Spin conditions in density-matrix bounds: HGeNH with Ge–N at 3.4 Å, (7e, 6o)

The model geometry is planar Cs, with these bond lengths in Å: Ge–N 1.71; N–H1 1.02; Ge–H2 1.58. Angles: H1–N–Ge 131°, H2–Ge–N 105°. Dihedral: H1–N–Ge–H2 180°. From there Ge–N is set to 3.4 Å, the pieces moving rigidly. H is the Coulomb Hamiltonian of 7 electrons in the 6 natural orbitals of a ²A′ CASSCF/cc-pVDZ solution, with 17 inner orbitals (13 a′, 4 a″) kept full. This finite model is defined by its integrals in double precision, and its lower bounds say nothing about the continuum.

Orbitals (Cs labels; main atomic weights):
1 (a′): on N; N 2s 68%, N 2p 30%
2 (a′): on Ge; Ge 4s 76%, Ge 4p 22%
3 (a″): π(Ge–N); N 2p 51%, Ge 4p 49%
4 (a′): N 2p
5 (a″): π*(Ge–N); Ge 4p 51%, N 2p 49%
6 (a′): Ge 4p

The determinant Φ with occupations |222100⟩ and unpaired spins up lies at −2130.6395 hartree. E is H's lowest doublet eigenvalue, in millihartree (mEh) from there, and −E will be called the correlation energy. How much does each way of imposing the spin tighten the lower bound, and can the bounds order the doublet and the quartet of this H?

Energy bounds are rounded outwards (lower ones down, upper ones up). The gaps and percentages that follow come from the printed numbers.

⟨H⟩ is linear in the one- and two-electron density matrices (the moments), so its minimum under conditions that every state obeys is a lower bound, here certified in interval arithmetic. The minimizing moments are called the optimum. With annihilators a, occupations n = a†a and their total N, ⟨B†B⟩ ≥ 0 for any linear combination B of monomials aa (D), a†a† (Q) or a†a (G). For aaa (T1) or a†aa (T2), the three-electron terms cancel in ⟨B†B + BB†⟩ ≥ 0. T2′ is ⟨B†B + CC†⟩ ≥ 0, where C is of type a†aa and B adds single annihilators to it.

Full CI (108 ²A′ functions) gives a state Ψ with the leading weights |222100⟩ 0.408, |220120⟩ 0.329, |221110⟩ 0.237, |202102⟩ 0.010, |200122⟩ 0.0082, |201112⟩ 0.0059 and occupations 2.000, 1.951, 1.081, 1.000, 0.920, 0.049. With such a weight, Φ may lie well above the Hartree–Fock determinant, which would make relative gaps look smaller. Ψ proves E ≤ −198.716 and is numerically exact, so a lower bound's gap to that is its own slack. The lowest quartet (⁴A′, led by |221110⟩ 0.975, |201112⟩ 0.024) is at most −198.288 and the lowest sextet (⁶A′, led by |211111⟩ 1.00) is at most −39.0.

With only ⟨X(N − 7)⟩ = 0, for X = 1 or a†a, every spin is admitted. ⟨X(S_z − 1/2)⟩ = 0 admits every S ≥ 1/2. ⟨S²⟩ = 3/4 can also be put on spin-averaged moments. One can also fix ⟨S²⟩ together with any S_z of the doublet. In the top component, S_z = 1/2, which is Ψ's and has 4 ↑ and 3 ↓ electrons, ⟨S₋S₊⟩ = 3/4 − 1/2×3/2 = 0, so ⟨XS₊⟩ = 0 as well.

Lower bounds on E, with gaps over the correlation energy:
imposed | moments | DQG | DQG+T1 | DQG+T1+T2′ | seconds | ⟨S²⟩ at DQG
no spin | 204 | −202.10 (1.7%) | −199.069 (0.18%) | −198.787 (0.036%) | 0.09/0.2/0.8 | 0.73
S², averaged | 204 | −202.10 (1.7%) | −199.069 (0.18%) | −198.787 (0.036%) | 0.08/0.2/0.8 | 0.75
S_z = 1/2 alone | 500 | −201.48 (1.4%) | −198.962 (0.12%) | −198.750 (0.017%) | 0.3/0.6/2.2 | 1.02
S², S_z = 1/2, S₊ | 500 | −201.22 (1.3%) | −198.891 (0.088%) | −198.734 (0.0091%) | 0.2/0.4/2.7 | 0.75

The top component closes 26% of the averaged DQG gap.

With S_z = 1/2 alone, the DQG optimum breaks ⟨XS₊⟩ = 0 for X = a†₄↓a₄↑.
term of XS₊ | Ψ | that optimum
a†₁↑a†₄↓a₄↑a₁↓ | 0.000 | 0.000
a†₂↑a†₄↓a₄↑a₂↓ | 0.000 | −0.006
a†₃↑a†₄↓a₄↑a₃↓ | −0.081 | −0.037
n₄↓ − n₄↑n₄↓ | 0.162 | 0.201
a†₄↓a†₅↑a₅↓a₄↑ | −0.081 | −0.035
a†₄↓a†₆↑a₆↓a₄↑ | 0.000 | −0.008
sum | 0.000 | 0.115

Even in the top component, the DQG optimum violates T1, for example on orbitals 2 [on Ge], 3 [π(Ge–N)], 5 [π*(Ge–N)] and 6 [Ge 4p]. Take B₁ = a₆↑a₃↓a₂↓ and B₂ = a₆↓a₅↑a₂↓ (braces are anticommutators).
rounded mean of | Ψ | DQG
{B₁†, B₁} = n₂↓n₃↓n₆↑ + (1−n₂↓)(1−n₃↓)(1−n₆↑) = 1 − n₂↓ − n₃↓ − n₆↑ + n₂↓n₃↓ + n₂↓n₆↑ + n₃↓n₆↑ | 0.000 | 0.000
{B₂†, B₂} = n₂↓n₅↑n₆↓ + (1−n₂↓)(1−n₅↑)(1−n₆↓) | 0.001 | 0.000
{B₁†, B₂} = [n₂↓ + (1−n₂↓)]a†₃↓a†₆↑a₆↓a₅↑ = a†₃↓a†₆↑a₆↓a₅↑ | 0.000 | −0.013
In the last column B₁ has a mean square of about zero, which by Cauchy–Schwarz leaves no room for such a cross term. For B = B₁ + B₂, ⟨B†B + BB†⟩ = 0.000 + 0.000 − 2×0.013 = −0.026, against 0.001 in Ψ. Alone, this 2×2 block gives E ≥ −200.84, closing 15% of the gap.

There too, the DQG optimum violates T2, for example on orbitals 2 [on Ge], 3 [π(Ge–N)], 5 [π*(Ge–N)] and 6 [Ge 4p]. Take B₁ = a†₅↑a₆↑a₂↑ and B₂ = a†₃↓a₆↓a₂↑.
rounded mean of | Ψ | DQG
{B₁†, B₁} = n₂↑(1−n₅↑)n₆↑ + (1−n₂↑)n₅↑(1−n₆↑) = n₅↑ − n₂↑n₅↑ + n₂↑n₆↑ − n₅↑n₆↑ | 0.001 | 0.001
{B₂†, B₂} = n₂↑(1−n₃↓)n₆↓ + (1−n₂↑)n₃↓(1−n₆↓) | 0.000 | 0.000
{B₁†, B₂} = −[n₂↑ + (1−n₂↑)]a†₃↓a†₆↑a₆↓a₅↑ = −a†₃↓a†₆↑a₆↓a₅↑ | 0.000 | 0.013
In the last column B₂ has a mean square of about zero, which by Cauchy–Schwarz leaves no room for such a cross term. For B = B₁ − B₂, ⟨B†B + BB†⟩ = 0.001 + 0.000 − 2×0.013 = −0.025, against 0.001 in Ψ. Alone, this 2×2 block gives E ≥ −200.83, closing 16% of the gap.

With averaged moments, the DQG optimum violates T1, for example on orbitals 3 [π(Ge–N)] and 4 [N 2p]. For B = a₄↓a₄↑a₃↑, {B†, B} = n₃↑n₄↑n₄↓ + (1−n₃↑)(1−n₄↑)(1−n₄↓) = 1 − n₃↑ − n₄↑ − n₄↓ + n₃↑n₄↑ + n₃↑n₄↓ + n₄↑n₄↓ has the rounded mean 0.000 in the averaged Ψ, but −0.011 in that optimum.

The quartet is bounded with averaged moments and ⟨S²⟩ = 15/4. With the top component's bounds and the two trial energies, that encloses its height above the doublet.
conditions | quartet ≥ | at least | at most
DQG | −200.89 | −200.89 − (−198.716) = −2.174 | −198.288 − (−201.22) = 2.932
DQG+T1 | −198.449 | −198.449 − (−198.716) = 0.267 | −198.288 − (−198.891) = 0.603
DQG+T1+T2′ | −198.308 | −198.308 − (−198.716) = 0.408 | −198.288 − (−198.734) = 0.446
DQG+T1 proves that the doublet is the lower of the two in these orbitals, and the last rung pins the splitting to a width of 0.038, or 8.9% of the trial energies' difference.